Moment bounds for a linear bridge between two e_g¹ ions

The cluster has five orbitals and four electrons, with model parameters in eV:
- ion A: orbitals z² and x²−y² at ε = −0.6, with z² raised by 0.5; U = 5, J = 0.8
- ligand L: orbital z at ε = 0; no interaction
- ion B: orbitals z² and x²−y² at ε = −0.6, with x²−y² raised by 0.5; U = 5, J = 0.8
Each atom has Σ εᵢnᵢ + U Σ nᵢ↑nᵢ↓, plus Kanamori's (U − 5J/2)nᵢnⱼ − 2J Sᵢ·Sⱼ + J(c†ᵢ↑c†ᵢ↓cⱼ↓cⱼ↑ + h.c.) for each pair of its orbitals. The hopping −t Σσ (c†ᵢσ cⱼσ + h.c.) has t = 1.5 for A(z²)–L(z) and B(z²)–L(z).

E(S) is this finite model's lowest energy with total spin S, measured from −1.2 eV, the rounded minimum without hopping. Do high-degree operators on single atoms or bilinears between atoms give the better lower bound?

Bounds are rounded outwards (lower ones down, upper ones up). Gaps and percentages come from the printed numbers, and those marked ≤ are rounded up.

Writing n(s) for n electrons with spin s, the interacting atoms have these lowest energies at and near their fillings:
- A and B: 0(0) at 0; 1(1/2) at −0.6; 2(0) at 3.357; 2(1) at 1.9

Without hopping, a lowest state has 1(1/2) on A, 2(0) on L and 1(1/2) on B, at −0.6 − 0.6. With it, numerical eigenvectors give E(0) ≤ −1.8222, E(1) ≤ −1.8118 and E(2) ≤ 1.4388. For certified lower bounds we minimize ⟨H⟩ over symmetric moments that make ⟨X†Y⟩ positive semidefinite for X and Y in one list for the whole cluster, in a state annihilated by Σnᵢ − 4, by the total Sᶻ − S and S⁺, and by operators that lead to an impossible sector. The list always has 1, c, c† and the bilinears within each atom.

One route adds the bilinears between atoms, which gives the D, Q and G conditions. The other makes each interacting atom's density matrix positive, and adds the spin-½ parts of its cubic operators c†cc and quintic ones c†c†ccc, with adjoints, in which just one orbital, a hopping one, appears an odd number of times. For example, with A's orbitals numbered in order, the commutator of c₁↑ with that atom's energy is −0.1c₁↑ + 5n₁↓c₁↑ + 2.6n₂↑c₁↑ + 3.4n₂↓c₁↑ − 0.8S⁻₂c₁↓ + 0.8c†₁↓c₂↓c₂↑. Spin dressing adds Sᶻc↑ + S⁻c↓, with an ion's spin and another atom's hopping electron.

constraints | moments for each S | seconds | E(0) ≥ | E(1) ≥ | gap/|E(0)|
atomic density matrices | 49, 91 | 0.2 | −2.331 | −2.291 | 28%
those + cubic | 81, 155 | 0.2 | −2.029 | −1.8625 | 11%
those + cubic + quintic | 145, 283 | 0.6 | −1.969 | −1.8411 | 8.1%
DQG | 76, 165 | 0.3 | −1.8419 | −1.8120 | 1.1%
DQG + atomic density matrices | 82, 175 | 0.3 | −1.8419 | −1.8119 | 1.1%
both routes | 162, 335 | 1 | −1.8255 | −1.8119 | 0.18%
both + spin dressing | 200, 421 | 1 | −1.8234 | −1.8119 | 0.066%

For the singlet, which hopping takes down to −1.82 eV, the atomic route leaves 7.5 times the gap that DQG does. The trial states put the triplet 10.4 meV above the singlet, and the table proves at least 10.3 meV. These are some uncertified optimal moments for S = 0, each rounded on its own, where a hop is Σσ (c†c + h.c.).

mean of | first row | with cubic | DQG | last row | trial state, symmetrized
electrons in A(z²) | 0.539 | 0.332 | 0.209 | 0.202 | 0.201
electrons in A(x²−y²) | 1.000 | 1.000 | 0.996 | 1.000 | 1.000
electrons in L(z) | 1.461 | 1.542 | 1.540 | 1.550 | 1.550
electrons in B(z²) | 1.000 | 0.793 | 0.264 | 0.253 | 0.249
electrons in B(x²−y²) | 0.000 | 0.333 | 0.991 | 0.995 | 1.000
spin squared on A | 1.423 | 1.121 | 0.948 | 0.944 | 0.943
spin squared on B | 0.750 | 0.836 | 0.994 | 0.987 | 0.988
hop A(z²)–L(z) | 1.321 | 1.210 | 1.102 | 1.098 | 1.097
hop L(z)–B(z²) | 1.130 | 1.067 | 1.213 | 1.213 | 1.214
spin product of A and B | −0.885 | −0.879 | −0.827 | −0.829 | −0.829

Scaling every hopping changes the comparison as follows.

S | factor | E(S) ≤ | with cubic | gap | DQG | gap
0 | 0.25 | −0.13029 | −0.1515 | 16% | −0.13094 | 0.50%
0 | 0.5 | −0.4836 | −0.5818 | 20% | −0.4881 | 0.93%
0 | 2 | −5.5782 | −5.805 | 4.1% | −5.5982 | 0.36%
0 | 4 | −13.7044 | −13.988 | 2.1% | −13.7197 | 0.11%
1 | 0.25 | −0.13156 | −0.13169 | 0.099% | −0.13158 | ≤0.02%
1 | 0.5 | −0.49929 | −0.5016 | 0.46% | −0.49963 | 0.068%
1 | 2 | −5.56107 | −5.6033 | 0.76% | −5.56108 | ≤0.01%
1 | 4 | −13.68844 | −13.7343 | 0.34% | −13.68845 | ≤0.01%